18 electrons in a three-dimensional parabolic dot

N = 18 electrons have H = Σ½(pᵢ² + rᵢ²) + ΣV(rᵢⱼ) on ℝ³, in oscillator units, with V = 4/r for each of 153 pair distances r. This is Hooke's atom with ω = 1/16 in atomic units. E is the ground-state energy.

Bounds are rounded outwards (lower ones down, upper ones up), and the constants in the tangent and Onsager bounds in the safe direction. Gaps come from the printed numbers.

Filling shells gives 2 × 1.5 + 6 × 2.5 + 10 × 3.5 = 53 for V = 0, of which 51.5 is internal. Keeping fractions x of the internal kinetic energy and y of the trap leaves 51.5√(xy).

Tangent: convexity in r² gives 1/r ≥ 3/(2 × 4.3) − r²/(2 × 4.3³). Over 153 pairs that uses 18 × 4/4.3³ ≤ 0.90559 of the trap, so E ≥ 1.5 + 51.5√0.09441 + 918/4.3, at least 230.81.

Pairs: give them 0.8 of the kinetic energy and 0.98 of the trap, as 1.6p²/18 + 0.98r²/36 + 4/r each. Its levels are certified to be at least 1.5187 if even and 1.5291 if odd, and the Young diagram [2⁹] allows the most even pairs, (153 − 63)/2 = 45. So E ≥ 1.5 + 51.5√(0.2 × 0.02) + 45 × 1.5187 + 108 × 1.5291 ≥ 238.24. Giving them everything, as Hall and Post do, yields 238.49, which is better.

Onsager: centre a countercharge 18 on the centre of mass, ρ = 0, filling a ball of radius 4.3. Its potential is at least 27(1 − ρ²/55.47)/4.3, and its self-energy is 194.4/4.3. Spreading each electron in a ball of radius 4.3/∛18 costs at most 0.9∛18/4.3. As field energy is positive, ΣV + 0.905581 × ½Σρᵢ² ≥ 4 × (67.8139 − 9.8735) up to rounding, so E ≥ 1.5 + 51.5√0.094419 + 231.7616, at least 249.08.

From above, average the C(12, 10) determinants of least quanta at internal frequency Ω. By relative quanta q, with 1/r in units of √(Ω/2π):
q | pairs | ⟨1/r⟩ | product
0 | 3447/176 | 2 | 39.170
1 | 1641/22 | 4/3 | 99.455
2 | 1839/88 | 7/6 | 24.381
3 | 375/11 | 1 | 34.091
4 | 675/176 | 11/12 | 3.516
The sum is 200.613, so the energy is 1.5 + 25.75(Ω + 1/Ω) + 320.132√Ω, and Ω = 0.28 gives E ≤ 270.08.

Relative to the shift 270.08 − 53, the gaps are 18% for the tangent, 15% for pairs and 9.7% for Onsager, so 249.08 ≤ E ≤ 270.08.

For other N:
N | free | tangent point | tangent bound | radius | Onsager | Ω | upper
9 | 21.5 | 3.5 | 71.22 | 3.5 | 73.56 | 0.35 | 82.61
17 | 49.5 | 4.25 | 209.71 | 4.2 | 225.50 | 0.29 | 245.24
19 | 56.5 | 4.4 | 252.74 | 4.35 | 273.53 | 0.27 | 295.87
36 | 132 | 5.35 | 739.90 | 5.35 | 825.45 | 0.22 | 872.96